Four strictly correlated electrons in a dot of 15 squares

In the continuous plane, the density ρ is constant on unit squares, listed with their lowest corners: A (1,0) 0.1, B (2,0) 0.15, C (3,0) 0.2, D (1,1) 0.15, E (2,1) 0.25, F (3,1) 0.35, G (4,1) 0.25, H (0,2) 0.1, J (1,2) 0.2, K (2,2) 0.35, L (3,2) 0.8, M (4,2) 0.35, P (1,3) 0.15, Q (2,3) 0.25, R (3,3) 0.35. Pairs at distance d repel with w = 1/d. V is the least mean repulsion of any plan, a joint distribution of the 4 positions with density ρ.

Bounds on V are rounded outwards (lower ones down, upper ones up). Gaps come from the printed numbers.

With ∫rρ = (12.1, 8.85) and ∫r²ρ ≈ 64.067, the mean d² of a pair is at most (2/3)(64.067 − 224.733/4) ≈ 5.256, which would need a fixed centre of mass. As w is falling and convex in d², V ≥ 2.617.

A plan on cell centres becomes a continuous one, with the same distances, when all particles slide together across their cells. This one gives V ≤ 3.346:
probability | cells | d² | repulsion, rounded
0.05 | AFKR | 5, 5, 13, 2, 4, 2 | 0.447 + 0.447 + 0.277 + 0.707 + 0.500 + 0.707 = 3.085
0.05 | AFLQ | 5, 8, 10, 1, 5, 2 | 0.447 + 0.354 + 0.316 + 1.000 + 0.447 + 0.707 = 3.271
0.15 | BKLM | 4, 5, 8, 1, 4, 1 | 0.500 + 0.447 + 0.354 + 1.000 + 0.500 + 1.000 = 3.801
0.2 | CJLR | 8, 4, 9, 4, 5, 1 | 0.354 + 0.500 + 0.333 + 0.500 + 0.447 + 1.000 = 3.134
0.05 | DFLQ | 4, 5, 5, 1, 5, 2 | 0.500 + 0.447 + 0.447 + 1.000 + 0.447 + 0.707 = 3.548
0.05 | DFLR | 4, 5, 8, 1, 4, 1 | 0.500 + 0.447 + 0.354 + 1.000 + 0.500 + 1.000 = 3.801
0.05 | DGLQ | 9, 5, 5, 2, 8, 2 | 0.333 + 0.447 + 0.447 + 0.707 + 0.354 + 0.707 = 2.995
0.1 | EGLP | 4, 2, 5, 2, 13, 5 | 0.500 + 0.707 + 0.447 + 0.707 + 0.277 + 0.447 = 3.085
0.1 | EGLQ | 4, 2, 4, 2, 8, 2 | 0.500 + 0.707 + 0.500 + 0.707 + 0.354 + 0.707 = 3.475
0.05 | ELMP | 2, 5, 5, 1, 5, 10 | 0.707 + 0.447 + 0.447 + 1.000 + 0.447 + 0.316 = 3.364
0.1 | FHKM | 10, 2, 2, 4, 16, 4 | 0.316 + 0.707 + 0.707 + 0.500 + 0.250 + 0.500 = 2.980
0.05 | FKMR | 2, 2, 4, 4, 2, 2 | 0.707 + 0.707 + 0.500 + 0.500 + 0.707 + 0.707 = 3.828

For a lower bound, take any plan and round each coordinate up or down at random, independently and without bias, to a mesh of spacing h. That adds a variance of h²/6 on average, so if w″ ≤ κ the repulsion rises by at most κh²/6 for each pair and axis, or 2κh² in all. Lowering 1/d to (3c² − d²)/(2c³) for d < c makes κ = 2/c³. Whatever the plan, each cell's weight goes equally to its corners, giving node occupations m. So for any potential u on the nodes, the rounded plan costs at least the mesh bound, Σmu + min(repulsion − Σu), minimized over all their configurations. For h = 1 and c = 2.2, with an optimal u rounded:
y = 0, x = 1, 2, 3, 4: m = 0.025, 0.0625, 0.0875, 0.05; u = 0.047, 0.199, 0.305, 0.221
y = 1, x = 1, 2, 3, 4, 5: m = 0.0625, 0.1625, 0.2375, 0.2, 0.0625; u = 0.217, 0.512, 0.659, 0.567, 0.272
y = 2, x = 0, 1, 2, 3, 4, 5: m = 0.025, 0.1125, 0.2375, 0.4375, 0.4375, 0.15; u = 0.027, 0.362, 0.726, 0.913, 0.764, 0.412
y = 3, x = 0, 1, 2, 3, 4, 5: m = 0.025, 0.1125, 0.2375, 0.4375, 0.375, 0.0875; u = 0, 0.318, 0.664, 0.812, 0.706, 0.36
y = 4, x = 1, 2, 3, 4: m = 0.0375, 0.1, 0.15, 0.0875; u = 0.131, 0.368, 0.498, 0.39
Rounded down, Σmu is 2.4398 and the minimum is 0.2073, with particles at (2, 0), (4, 2), (2, 3) and (4, 3).

Finer meshes, with upper bounds from sliding plans across cells of side h (the best of which stands for V in gap/V), give
h | nodes | c | mesh bound | 2κh², rounded up | V ≥ | V ≤ | gap/V | time
1 | 25 | 2.2 | 2.647 | 0.376 | 2.271 | 3.346 | 35% | 0.06 s
1/2 | 79 | 1.8 | 2.883 | 0.172 | 2.711 | 3.114 | 13% | 2 s

Averages over the finest plan (uncertified):
one electron in | the others' centre | nearest neighbour
A, around (1.5, 0.5) | (3.3, 2.6) | 2.4
B, around (2.5, 0.5) | (3.3, 2.7) | 1.9
C, around (3.5, 0.5) | (2.9, 2.7) | 1.8
D, around (1.5, 1.5) | (3.6, 2.5) | 1.8
E, around (2.5, 1.5) | (3.2, 2.6) | 1.6
F, around (3.5, 1.5) | (2.8, 2.4) | 1.5
G, around (4.5, 1.5) | (2.6, 2.5) | 1.6
H, around (0.5, 2.5) | (3.5, 2.1) | 2.3
J, around (1.5, 2.5) | (3.6, 2.1) | 1.8
K, around (2.5, 2.5) | (3.1, 2.0) | 1.4
L, around (3.5, 2.5) | (2.9, 2.1) | 1.3
M, around (4.5, 2.5) | (2.5, 2.2) | 1.4
P, around (1.5, 3.5) | (3.4, 2.0) | 2.0
Q, around (2.5, 3.5) | (3.3, 1.8) | 1.6
R, around (3.5, 3.5) | (2.9, 1.7) | 1.4